Relaxation rate of a kinetically constrained three-state chain

In equilibrium the sites of an infinite chain independently hold 0, 1 or 2, with probabilities 1/4, 1/2 and 1/4. Site i is redrawn at rate 1 in the surroundings 0·1, 1·0, 1·1, 2·1, 2·2 (the dot is site i), and is frozen otherwise. Bound the generator's gap Δ.

All bounds are rounded outwards (lower ones down, upper ones up). The percentage width comes from the printed bounds.

Minus the generator is H = Σhᵢ, where hᵢ = g(1 − average over site i), and the rate g depends on the context, which is written with a dot for that site. A site with 1 on its right is always mobile, so that string can spread to free any site, and only constants are invariant.

On 2 free sites (in parentheses) between fixed ones, the slowest blocks of H are
0(00,01,02,10,11,12,20,21,22)1: [[3,−2,−1,0,0,0,0,0,0], [−1,5,−1,0,−2,0,0,−1,0], [−1,−2,3,0,0,0,0,0,0], [0,0,0,3,−2,−1,0,0,0], [0,−1,0,−1,4,−1,0,−1,0], [0,0,0,−1,−2,3,0,0,0], [0,0,0,0,0,0,3,−2,−1], [0,−1,0,0,−2,0,−1,5,−1], [0,0,0,0,0,0,−1,−2,3]]/4, characteristic polynomial x(x − 1)⁴(2x² − 4x + 1)², eigenvalues 0, (2 − √2)/2 (×2), 1 (×4), (2 + √2)/2 (×2)
1(00,01,10,11,20,21,22)2 (and 1 more with this spectrum): [[3,0,−2,0,−1,0,0], [0,3,0,−2,0,−1,0], [−1,0,2,0,−1,0,0], [0,−1,0,2,0,−1,0], [−1,0,−2,0,6,−2,−1], [0,−1,0,−2,−1,5,−1], [0,0,0,0,−1,−2,3]]/4, characteristic polynomial x(x − 1)²(16x² − 32x + 13)(4x² − 8x + 1), eigenvalues 0, (2 − √3)/2, (4 − √3)/4, 1 (×2), (4 + √3)/4, …

Upper bounds. A test function Σₓe^(ikx)uₓ gives Δ ≤ f/S, its Dirichlet form over its variance, per site. Below, [w] is 1 where the string w occurs and 0 elsewhere. For u = [000] at k = 0, f sums probability × rate × |change|² over one direction of each move that contributes: 00(1→0)1 1/64 × 1/4 × 1; 00(2→0)1 1/128 × 1/4 × 1; 1(1→0)00 1/64 × 1/4 × 1; 1(2→0)00 1/128 × 1/4 × 1. S is the Fourier sum of the covariances at all distances. The best few distinct bounds from each length of string, with k the best multiple of π/2 or π/3 for each u:
u | mean | covariance at distance 0, 1, … | k | S | f | Δ ≤
[0] | 1/4 | 3/16 | 0 | 3/16 | 33/256 | 11/16
[00] | 1/16 | 15/256, 3/256 | 0 | 21/256 | 3/64 | 4/7
[02] | 1/16 | 15/256, −1/256 | π | 17/256 | 9/256 | 9/17
[000] | 1/64 | 63/4096, 15/4096, 3/4096 | 0 | 99/4096 | 3/256 | 16/33
[102] | 1/32 | 31/1024, −1/1024, −1/1024 | π/2 | 33/1024 | 5/256 | 20/33
Optimizing u on 1, 2, 3, 4, 5 sites (2, 6, 18, 54, 162 parameters, 0.1 s) gives Δ ≤ 11/16, 0.374, 0.236, 0.194, 0.165 at k = 0, π, π, π/2, 25π/48.

Lower bounds. Let εₘ be the least nonzero level of m consecutive terms with the worst fixed boundary. Terms more than 1 apart commute, so their products are ≥ 0, and ‖h‖ ≤ 1. Squaring the block and adding its translates, as Knabe did, then gives Δ ≥ (mεₘ − 1)/(m − 1), which no length below makes positive. More flexibly, a semidefinite program makes Σᵢⱼhᵢhⱼ/(m − |i − j|) − γΣhᵢ/m + Y⊗1 − 1⊗Y ≥ 0 on the block, where Y acts on the excited states of m − 1 terms, within each class of strings that they connect. Over all translates Y cancels and only distant products are missing, so H² ≥ γH and Δ ≥ γ.
m | largest matrix | εₘ ≥ | that boundary | unknowns in Y | γ | seconds
2 | 9 | 0.1339 | 1…2 | 15 | fails (≈ −0.60) | 0.03
3 | 27 | 0.0240 | 1…2 | 212 | fails (≈ −0.11) | 0.1
4 | 81 | 0.0241 | 1…0 | 2587 | 0.00868 | 6
5 | 243 | 0.0229 | 1…0 | – | not run | 0.3

What mattered at m = 4. Each version of that inequality is limited by a worst block state (uncertified), whose products at distance 0, 1, … add up to about the best γ, in units of its energy. With Y = 0 it has 4, 27, 47, 22% of its energy on successive terms, whereas Y forces equal shares.
version | % of its energy in the leading contexts | products by distance | γ
Y = 0 | 2·2: 60, 1·0: 20, 2·1: 13, 1·1: 5, the rest: 2 | 1.000, −1.311, 0.027, 0.002 | none
no products beyond distance 1 | 2·2: 59, 1·0: 20, 2·1: 11, 1·1: 5, the rest: 5 | 1.000, −1.160 | none
full | 2·2: 69, 1·0: 17, 2·1: 7, 0·1: 5, the rest: 2 | 1.0000, −1.0760, 0.0772, 0.0076 | 0.00868

So 0.00868 ≤ Δ ≤ 0.165, a width of 95% of the upper bound.